Weighted clusters for the spin-1/2 ring-exchange model on a modulated body-centred cubic lattice, J = (0.6, 0.4, 1, 0.8), K = 0.2

Spins 1/2 sit on an infinite body-centred cubic lattice with a periodic pattern of couplings. Its 3D cell has four sites (A1, A2, B, C), and B(0,0,−1) is B shifted by (0,0,−1) cells. Each cell's 16 bonds form four symmetry classes:
class 1, J₁ = 0.6: A1–B, A1–B(0,0,−1), A1–B(1,1,0), A2–B, A2–B(1,1,0), A2–B(1,1,1) (making sheets)
class 2, J₂ = 0.4: A1–C(−1,0,0), A1–C(0,1,0), A1–C(0,1,1), A2–C, A2–C(0,0,1), A2–C(1,1,1) (making sheets)
class 3, J₃ = 1: A1–C, A2–C(0,1,1) (making three-site paths)
class 4, J₄ = 0.8: A1–B(0,1,0), A2–B(1,0,0) (making three-site paths)
H = Σ J Sᵢ·Sⱼ + K Σ R counts each bond once, with K = 0.2 and ħ = 1. Each cell has a term R on the rings A1–C(−1,0,0)–A2(−1,−1,−1)–C, A1–C–A2(0,0,−1)–C(0,1,0) and A1–C–A2–C(0,1,1). It is the cyclic permutation of the four spins plus its inverse. Bound the ground-state energy per site, e.

Bounds are rounded outwards (lower ones down, upper ones up). Gaps and percentages come from the printed numbers.

Let c₁, c₂, c₃, c₄ be the means of ⟨S·S⟩ over each class and r that of ⟨R⟩ over the rings. Then e = 0.9 c₁ + 0.6 c₂ + 0.5 c₃ + 0.4 c₄ + 0.15 r. One bond has S·S = −3/4, 1/4 at total spin 0, 1, with levels −0.45, 0.15 in class 1; −0.3, 0.1 in class 2; −0.75, 0.25 in class 3; −0.6, 0.2 in class 4. R lies between −2 and 2. Term by term, e ≥ −(3/2) × 0.45 − (3/2) × 0.3 − (1/2) × 0.75 − (1/2) × 0.6 − (3/4) × 0.4 = −2.1000.

Any state bounds e from above. These repeat a unit along the given cell vectors, perhaps with commuting or disjoint gates on top, so that interval arithmetic can evaluate them on the infinite lattice.
optimized unit | repeated by | e ≤
four unentangled spins | (1,0,0) (0,1,0) (0,0,1) | −0.6 + 10⁻⁶
one 16-site cluster | (1,1,0) (1,0,1) (0,2,2) | −0.6556
one 16-site cluster joined by four 4-site gates | (1,1,2) (1,1,0) (1,−1,0) | −0.6751

For Anderson's cluster bound, spread one cell's total couplings, 3.6 for c₁, 2.4 for c₂, 2 for c₃, 1.6 for c₄ and 0.6 for r, over the matching terms in a cluster, to make an operator W. Averaged over its symmetry copies, ⟨W⟩ = 4e in the ground state, so e ≥ λ/4 for its lowest eigenvalue λ. The weights can be tuned, and other terms added with weights that cancel over equivalent places, since neither changes that average. These are five of 38 clusters tried with tuned weights, each the best trade-off of bound and simplicity in its size range, except III, picked as a weaker contrast:
I, a class-1 square with four of its 22 neighbours: A1, B, A2, B(1,1,0), C, C(0,1,1), B(1,0,0), B(0,1,0)
II, A1 with seven of its eight neighbours and two further sites: A1, B, B(0,0,−1), B(1,1,0), B(0,1,0), C(−1,0,0), C(0,1,1), C, A2, A2(−1,−1,−1)
III, a square with six of its 22 neighbours: A1, C, A2, C(0,1,1), B, B(1,1,0), B(1,0,0), B(0,1,0), A1(0,−1,−1), A2(0,1,1)
IV, A1 with its eight neighbours and four further sites: A1, B(0,1,0), C, A2(−1,1,0), B, B(0,0,−1), B(1,1,0), C(−1,0,0), C(0,1,0), C(0,1,1), A2, A2(0,0,−1), A2(−1,−1,−1)
V, B with its eight neighbours and six further sites: B, A1(0,−1,0), A2(−1,0,0), A1, A2, A1(0,0,1), A1(−1,−1,0), A2(−1,−1,0), A2(−1,−1,−1), C, C(−1,0,0), C(0,0,1), C(−1,−1,0), C(−1,0,1), C(0,1,1)

The table has certified lower bounds on e, with the number of free weights in brackets. The gap is from a row's best bound to the best trial state's energy, relative to 0.7126, that state's depth below the infinite-temperature energy 0.0375.
cluster | sites | bonds by class | equal weights | tuned weights | added pair terms | added four-site terms | gap | seconds
I | 8 | 4+2+2+2 | −0.8954 | none free | −0.8929 (1) | none free | 31% | 0.2
II | 10 | 7+4+3+1 | −0.8872 | −0.8081 (5) | −0.8059 (11) | −0.8032 (93) | 18% | 1
III | 10 | 4+4+2+2 | −0.9482 | −0.8954 (1) | −0.8929 (2) | none free | 31% | 0.4
IV | 13 | 9+6+4+2 | −0.8967 | −0.7829 (4) | −0.7796 (6) | −0.7783 (16) | 14% | 3
V | 15 | 6+18+6+2 | −0.7989 | −0.7961 (1) | none free | not run | 17% | 6
On IV, tuned weights close 51% of the gap from −0.8967, added pair terms 1.5% and added four-site terms 0.59%. The 13 sites of IV beat the 15 of V by 0.0178.

Number the sites of IV from 1 to 13. Each row's terms share its weight evenly.
for | terms | equal weight | mean in a ground state of that W | tuned weight
c₁ | 1–5, 1–6, 1–7 | 1.2 | −0.297 | 3.6
c₁ | 5–11, 5–13, 6–12, 6–13, 7–11, 7–12 | 2.4 | −0.334 | 0
c₂ | 1–8, 1–9, 1–10 | 1.2 | −0.242 | 2.4
c₂ | 3–11, 3–12, 3–13 | 1.2 | −0.261 | 0
c₃ | 1–3 | 0.5 | −0.156 | 1.6
c₃ | 8–13, 9–12, 10–11 | 1.5 | −0.440 | 0.4
c₄ | 1–2 | 0.8 | −0.221 | 1.5
c₄ | 2–4 | 0.8 | −0.686 | 0.1
r | 1–3–11–10, 1–3–12–9, 1–8–13–3 | 0.6 | −0.604 | 0.6
Equal weights let c₄ be −0.686 on 2–4 but −0.221 on the equivalent 1–2. Tuning gives these two terms the weights 0.10 and 1.5, and both means become −0.346 in a mixture of the tuned W's lowest states. For total Sᶻ = 1/2, 3/2, 5/2, 7/2, 9/2, W's lowest levels are −3.1322, −3.1322, −3.1074, −3.0981, −3.0981, and no other sector goes below the least of them. With these rounded weights, interval Cholesky factorization proves W ≥ −3.1323, so e ≥ −0.7831. The table's −0.7829 comes from a separate certificate, with the weights tuned to seven decimals.

That optimum still tells apart operators that the lattice makes equivalent. Added terms equalize the set below.
added terms | mean beforehand | weight
S·S on 2–8, 2–9, 2–10 | 0.238 | −0.062
S·S on 3–5, 3–6, 3–7 | 0.229 | −1.279
S·S on 5–8, 5–10, 6–8, 6–9, 7–9, 7–10 | 0.243 | 1.341
The nine earlier weights are now 3.395, 0.205, 2.527, −0.127, 1.607, 0.393, 1.517, 0.083, 0.6. With this rounding, W ≥ −3.1187, so e ≥ −0.7797, a gain of 0.0034. The table's −0.7796 comes from a separate certificate, with the weights tuned to seven decimals.

The best lower bound is the table's entry for IV with added four-site terms, whose certificate isn't printed. So −0.7783 ≤ e ≤ −0.6751, which is 0.0751 to 0.1783 below the unentangled state's −0.6. Diagonalizing 20 sites with periods (2,2,1) (1,0,1) (0,1,2) gives an uncertified −0.7487.
uncertified mean | optimum of cluster IV | best trial state | difference × coefficient in e
c₁ | −0.3070 | −0.2548 | 0.0470
c₂ | −0.2519 | −0.2364 | 0.0093
c₃ | −0.3305 | −0.3319 | −0.0007
c₄ | −0.3490 | −0.3193 | 0.0119
r | −0.3060 | −0.0695 | 0.0355
The last column adds up to 0.1030, which differs from cluster IV's gap of 0.1032 owing to rounding.

Retuning cluster IV, without added terms, at other values of K gives these bounds, beside some of its uncertified means:
K | e ≥ | r
−0.4 | −0.9494 | 1.00
−0.2 | −0.8244 | 0.63
0 | −0.7663 | 0.13
0.4 | −0.8830 | −1.07
0.6 | −1.0737 | −1.43
1 | −1.5269 | −1.56
Used as a trial state at another K, the original ground state has energy e + (0.75 r)(K − 0.2), which can't be below that row's bound. Since e ≤ −0.6751, K = 0.6 gives r ≥ (−1.0737 + 0.6751)/0.3 ≥ −1.329 and K = −0.2 gives r ≤ (−0.8244 + 0.6751)/(−0.3) ≤ 0.498.